Three different atoms in a one-dimensional trap

Atoms A, B and C of masses 4, 3 and 1 move on a continuous line, each in a harmonic trap with ħ = ω = 1. Pairs repel by gδ(x − x′), with g(AB) = 10, g(AC) = 0.5 and g(BC) = 10. E is the third level of odd parity of the internal motion, without the centre of mass's ½.

Bounds are rounded outwards (lower ones down, upper ones up). Gaps come from the printed numbers.

In mass-scaled coordinates this is a plane oscillator, where a pair of reduced mass μ makes a δ line of strength γ = g√μ: 10√(12/7) = 13.093 for AB, 0.5√(4/5) = 0.44721 for AC and 10√(3/4) = 8.6603 for BC. Each ordering fills a wedge of angle φ, with cos²φ = (12/7) × (4/5)/4² = 3/35 (72.976°) for BAC, cos²φ = (12/7) × (3/4)/3² = 1/7 (67.792°) for ABC and cos²φ = (4/5) × (3/4)/1² = 3/5 (39.232°) for ACB. Free levels are 2, 2, 4, 4, 4, 4, 6, 6, …, and hard cores on all three pairs give 3 + 180°/72.976° in BAC, so 4 ≤ E ≤ 5.467.

Weinstein weakens each line by letting it act on only n Hermite modes. With G their free resolvent, each negative eigenvalue of 1/γ + G(ε) is a level lifted above ε. One mode for each line lifts this level by less than 0.01.

Rayleigh–Ritz with polynomials in each wedge's polar coordinates gives upper bounds. Gaps are relative to the shift from 4, about 0.276.
n | trial functions | lower | upper | gap | time
1 | hard cores | 4.00 | 5.47 | 533% | 0.12 s
2 | 18 | 4.27 | 4.48 | 76% | 0.14 s
4 | 60 | 4.27629 | 4.27657 | 0.10% | 0.16 s
8 | 126 | 4.276402 | 4.276417 | 0.0054% | 0.23 s
16 | 270 | 4.2764138 | 4.2764159 | 0.00076% | 0.46 s
32 | 432 | 4.27641547 | 4.27641588 | 0.00015% | 1.1 s
So 4.27641547 ≤ E ≤ 4.27641588. Eight modes give 4.057 without AB (whose trial ⟨V⟩ is 0.017), 4.134 without AC (whose trial ⟨V⟩ is 0.139) and 4.050 without BC (whose trial ⟨V⟩ is 0.052).

The same methods enclose the other low levels of this symmetry.
level | free | bounds (lower at n = 8) | all cores hard
lowest | 2 | [2.75303, 2.75314] | 1 + 180°/72.976° ≈ 3.467 in BAC
second | 2 | [3.490150, 3.490227] | 1 + 180°/67.792° ≈ 3.655 in ABC
fourth | 4 | [4.71890, 4.71923] | 1 + 180°/39.232° ≈ 5.588 in ACB
fifth | 4 | [5.45477, 5.45512] | 3 + 180°/67.792° ≈ 5.655 in ABC
sixth | 4 | [5.664695, 5.664697] | 1 + 360°/72.976° ≈ 5.933 in BAC

Scaling all couplings:
g(AB), g(AC), g(BC) | lower at n = 16 | upper
1, 0.05, 1 | 4.0353266 | 4.0353268
5, 0.25, 5 | 4.1591049 | 4.1591058
20, 1, 20 | 4.4567863 | 4.4567906
100, 5, 100 | 5.1270967 | 5.1271044